Weighted clusters for the spin-1/2 Heisenberg model on the simplex-decorated hyperhoneycomb lattice, J = (0.5, 0.3, 1, 0.8)

Spins 1/2 sit on the infinite hyperhoneycomb lattice with every site replaced by a fully connected group of sites, one for each of its bonds. Its 3D cell has twelve sites (A1 to A8, B1 to B4), and B4(0,0,−1) is B4 shifted by (0,0,−1) cells. Each cell's 18 bonds form four symmetry classes:
class 1, J₁ = 0.5: A1–B1, A2–B2, A3–B1, A4–B3, A5–B3, A6–B4, A7–B2, A8–B4 (making three-site paths)
class 2, J₂ = 0.3: A1–A3, A2–A7, A4–A5, A6–A8 (making dimers)
class 3, J₃ = 1: B1–B3, B2–B4(0,0,−1) (making dimers)
class 4, J₄ = 0.8: A1–A2, A3–A7(0,1,0), A4–A6, A5–A8(−1,0,0) (making dimers)
H = Σ J Sᵢ·Sⱼ counts each bond once, with ħ = 1. Bound the ground-state energy per site, e.

Bounds are rounded outwards (lower ones down, upper ones up). Unless stated otherwise, gaps and percentages come from the printed numbers.

Let c₁, c₂, c₃, c₄ be the means of ⟨S·S⟩ over each class. Then e = (1/3)c₁ + 0.1 c₂ + (1/6)c₃ + (4/15)c₄. Adding angular momenta shows c₂ + c₄ ≥ −1 on a two-arm star (A1, A2, A3), c₁ + c₄ ≥ −1 on a two-arm star (A1, A2, B1) and c₁ + c₃ ≥ −1 on a two-arm star (B1, A1, B3). Multiplying by 0.1, 1/6 and 1/6 and summing gives e ≥ −0.4334.

Any state bounds e from above. These repeat a unit along the given cell vectors, perhaps with commuting or disjoint gates on top, so that interval arithmetic can evaluate them on the infinite lattice.
optimized unit | repeated by | e ≤
twelve unentangled spins | (1,0,0) (0,1,0) (0,0,1) | −0.1680
twelve spins with 18 commuting gates exp(−iθSᶻSᶻ), one a bond, in local axes | (1,0,0) (0,1,0) (0,0,1) | −0.325 + 10⁻⁶
one 16-site and one 8-site cluster | (1,1,−2) (1,0,0) (0,1,0) | −0.3380
two 12-site clusters joined by three 4-site and one 3-site gate | (1,0,0) (0,2,0) (0,1,−1) | −0.3418

For Anderson's cluster bound, spread one cell's total couplings, 4 for c₁, 1.2 for c₂, 2 for c₃ and 3.2 for c₄, over the matching terms in a cluster, to make an operator W. Averaged over its symmetry copies, ⟨W⟩ = 12e in the ground state, so e ≥ λ/12 for its lowest eigenvalue λ. The weights can be tuned, and other terms added with weights that cancel over equivalent places, since neither changes that average. These are six of 50 clusters tried with tuned weights, each the best trade-off of bound and simplicity in its size range, except III, picked as a weaker contrast:
I, A1 with its three neighbours and three further sites: A1, A3, B1, A2, B2, A7, B3
II, a class-1 bond with its three neighbours and four further sites: A1, B1, A3, B3, A2, A7(0,1,0), B2, A4, A5
III, a class-3 bond with its four neighbours and four further sites: B1, B3, A1, A3, A4, A5, A2, A6, A7(0,1,0), A8(−1,0,0)
IV, A1 with its three neighbours and seven further sites: A1, A3, B1, A2, B2, A7, A7(0,1,0), B3, B4(0,0,−1), A4, A5
V, a class-1 bond with its three neighbours and eight further sites: A1, B1, A3, B3, A2, A7, B2, A7(0,1,0), B2(0,1,0), A4, A5, A6, A8(−1,0,0)
VI, B1 with its three neighbours and twelve further sites: B1, B3, A1, A3, A4, A5, A2, A7(0,1,0), A7, A2(0,1,0), B2, B2(0,1,0), A6, A8(−1,0,0), B4(0,0,−1), B4(0,1,−1)

The table has certified lower bounds on e, with the number of free weights in brackets. The gap is from a row's best bound to the best trial state's energy, relative to that energy's magnitude, 0.3418.
cluster | sites | bonds by class | equal weights | tuned weights | added pair terms | added four-site terms | gap | seconds
I | 7 | 4+2+1+1 | −0.4013 | −0.3543 (4) | −0.3543 (8) | −0.3543 (27) | 3.7% | <0.1
II | 9 | 5+2+1+2 | −0.3778 | −0.3516 (5) | −0.3515 (13) | −0.3515 (79) | 2.8% | 0.5
III | 10 | 4+2+1+4 | −0.3538 | none free | none free | none free | 3.5% | <0.1
IV | 11 | 6+3+2+2 | −0.3677 | −0.3488 (8) | −0.3485 (23) | not run | 2.0% | 0.7
V | 13 | 7+3+1+4 | −0.3803 | −0.3480 (9) | −0.3475 (33) | not run | 1.7% | 4
VI | 16 | 8+4+3+4 | −0.3578 | −0.3474 (7) | −0.3472 (21) | not run | 1.6% | 37
On VI, tuned weights close 65% of the gap from −0.3578 and added pair terms 1.3%. The 9 sites of II beat the 10 of III by 0.0023.

Number the sites of V from 1 to 13. Each row's terms share its weight evenly.
for | terms | equal weight | mean in a ground state of that W | tuned weight
c₁ | 1–2 | 4/7 | −0.071 | 1.24
c₁ | 2–3 | 4/7 | −0.081 | 0.844
c₁ | 4–10, 4–11 | 8/7 | −0.076 | 1.096
c₁ | 5–7 | 4/7 | −0.082 | 0.603
c₁ | 6–7 | 4/7 | −0.741 | 0.074
c₁ | 8–9 | 4/7 | −0.390 | 0.143
c₂ | 1–3 | 0.4 | −0.113 | 0.638
c₂ | 5–6 | 0.4 | 0.073 | 0.44
c₂ | 10–11 | 0.4 | −0.086 | 0.122
c₃ | 2–4 | 2 | −0.718 | 2
c₄ | 1–5 | 0.8 | −0.717 | 2.394
c₄ | 3–8 | 0.8 | −0.582 | 0.681
c₄ | 10–12, 11–13 | 1.6 | −0.732 | 0.125
Equal weights let c₁ be −0.741 on 6–7 but −0.071 on the equivalent 1–2. Tuning gives these two terms the weights 0.074 and 1.2, and both means become −0.122 in a mixture of the tuned W's lowest states. For total Sᶻ = 1/2, 3/2, 5/2, 7/2, 9/2, W's lowest levels are −4.1755, −4.1740, −4.1019, −4.0010, −3.2052, and no other sector goes below the least of them. With these rounded weights, interval Cholesky factorization proves W ≥ −4.1756, so e ≥ −0.3480.

That optimum still tells apart operators that the lattice makes equivalent. Added terms equalize the sets (a), (b) and (c) in turn, each the best of up to four tried, using four of the 24 further free weights.
set | added terms | mean just before its turn | weight
(a) | S·S on 1–9 | −0.104 | 0.031
(a) | S·S on 2–6 | −0.046 | 0.025
(a) | S·S on 3–7 | −0.110 | −0.056
(b) | S·S on 2–7 | −0.046 | −0.083
(b) | S·S on 2–9 | −0.015 | 0.083
(c) | S·S on 5–12, 5–13 | −0.034 | 0.103
(c) | S·S on 8–12, 8–13 | −0.064 | −0.103
The 13 earlier weights are now 1.331, 0.701, 1.119, 0.745, 0.075, 0.029, 0.618, 0.441, 0.141, 2, 2.778, 0.202, 0.22. With this rounding, W ≥ −4.1715, so e ≥ −0.3477, a gain of 0.0003. With unrounded weights, the three steps bring 35.4%, 21.3% and 43.3% of the gain. The table's −0.3475 comes from a separate certificate, with all 33 free weights tuned to seven decimals.

The best lower bound is the table's entry for VI with added pair terms, whose certificate isn't printed. So −0.3472 ≤ e ≤ −0.3418, which is 0.1738 to 0.1792 below the unentangled state's −0.1680. Diagonalizing 12 sites with periods (1,0,0) (0,1,0) (0,0,1) gives an uncertified −0.3489, which the lower bound rules out for the infinite lattice.
uncertified mean | optimum of cluster VI | best trial state | difference × coefficient in e
c₁ | −0.1241 | −0.0887 | 0.0118
c₂ | −0.0500 | −0.0384 | 0.0012
c₃ | −0.6790 | −0.7011 | −0.0037
c₄ | −0.7037 | −0.7186 | −0.0040
The last column adds up to 0.0053, which differs from cluster VI's gap of 0.0054 owing to rounding.

Retuning cluster V, without added terms, at other values of J₄ gives these bounds, beside its uncertified means:
J₄ | e ≥ | c₁ | c₂ | c₃ | c₄
0.2 | −0.2169 | −0.16 | −0.24 | −0.62 | −0.55
0.4 | −0.2574 | −0.16 | −0.12 | −0.64 | −0.65
0.6 | −0.3018 | −0.14 | −0.09 | −0.66 | −0.68
1 | −0.3952 | −0.11 | −0.06 | −0.69 | −0.71
1.2 | −0.4430 | −0.10 | −0.05 | −0.70 | −0.72
1.6 | −0.5399 | −0.08 | −0.04 | −0.72 | −0.73
Used as a trial state at another J₄, the original ground state has energy e + ((1/3)c₄)(J₄ − 0.8), which can't be below that row's bound. Since e ≤ −0.3418, J₄ = 1.6 gives c₄ ≥ (−0.5399 + 0.3418)/(4/15) ≥ −0.743 and J₄ = 0.4 gives c₄ ≤ (−0.2574 + 0.3418)/(−2/15) ≤ −0.633.